A particle in a convex pentagon

The vertices are A(0, 0), B(2, 0), C(5, 1), D(6, 4) and E(0, 2). Bound the lowest eigenvalue λ of the continuum −∇² with hard walls.

Bounds are rounded outwards (lower ones down, upper ones up), and mean energies are rounded up. Gaps and errors come from the printed bounds.

Each side has a linear function d that vanishes on it, and a point's distance from it is d/|∇d|.

side | function | length | value at (3, 3/2) | length/distance
AB | d₁ = y | 2 | 3/2 | 4/3
BC | d₂ = 3y + 2 − x | √10 | 7/2 | 20/7
CD | d₃ = y + 14 − 3x | √10 | 13/2 | 20/13
DE | d₄ = x + 6 − 3y | 2√10 | 9/2 | 40/9
EA | d₅ = x | 2 | 3 | 2/3

The area is S = 14, the perimeter P = 16.649, and the last column adds up to Q = 10.840. As d₂ + d₄ = 8, the inradius is R ≤ 8/(√10 + √10) ≤ 1.265. With j = 2.4048255… the first zero of J₀, the classical inequalities for convex regions give:

name | inequality | bound
Hersch | λ ≥ (π/2R)² | 1.541
Makai | λ ≥ (πP/4S)² | 0.8723
Faber–Krahn | λ ≥ πj²/S | 1.297
Pólya–Szegő | λ ≤ j²Q/2S | 2.239
Pólya | λ ≤ (πP/2S)² | 3.490

Next, |∇ψ|² = (1/10)(∂xψ − 3∂yψ)² + (1/10)(3∂xψ + ∂yψ)². The longest chords in these directions are (4/5)×(1, −3) (between C and (21/5, 17/5)) and 2×(3, 1) (between E and D). On a chord t×v, the squared derivative along v costs at least π²/t², so λ ≥ π²(5/32 + 1/40) ≥ 1.788.

Barta's bound is the infimum of −∇²φ/φ for a positive φ. With φ = d₁^0.2 d₂^0.8 d₃^0.4 d₄^0.9 d₅^0.4 that ratio is

0.16/d₁² + 1.6/d₂² + 2.4/d₃² + 0.9/d₄² + 0.24/d₅² − 0.96/(d₁d₂) − 0.16/(d₁d₃) + 1.08/(d₁d₄) − 3.84/(d₂d₃) + 14.4/(d₂d₄) + 0.64/(d₂d₅) + 4.32/(d₃d₄) + 0.96/(d₃d₅) − 0.72/(d₄d₅).

Exact Bernstein coefficients on 10 triangles show it to be at least 1.23. At (3.1, 1.5), where d = (1.5, 3.4, 6.2, 4.6, 3.1), it is 1.241. This bound is below Hersch's.

Crouzeix–Raviart elements prove λ₂ ≥ 2.90, so Temple's bound is mean − variance/(2.90 − mean). The trial states are d₁d₂d₃d₄d₅ times a polynomial. The mean energy and variance below belong to the polynomial that is best for Temple, and Rayleigh's upper bound has its own.

degree | terms | mean | variance | Temple | Rayleigh | gap/Rayleigh | time
0 | 1 | 2.706 | 7.87 | no bound | 2.706 | – | 7 ms
1 | 3 | 2.068 | 1.446 | 0.330 | 2.027 | 84% | 8 ms
2 | 6 | 1.995 | 1.22175 | 0.645 | 1.944 | 67% | 10 ms
4 | 15 | 2.098 | 0.620 | 1.324 | 1.913 | 31% | 20 ms
6 | 28 | 2.157 | 0.426 | 1.583 | 1.906 | 17% | 30 ms
8 | 45 | 2.169 | 0.368 | 1.665 | 1.9023 | 12% | 50 ms

Lehmann–Goerisch with 576 quintic finite-element functions gives 1.899896 ≤ λ ≤ 1.899899. Measured from the latter, Temple's error at degree 8 is about 98 times Rayleigh's. At B, with 161.6°, ψ grows as r^1.11, but these polynomials as r².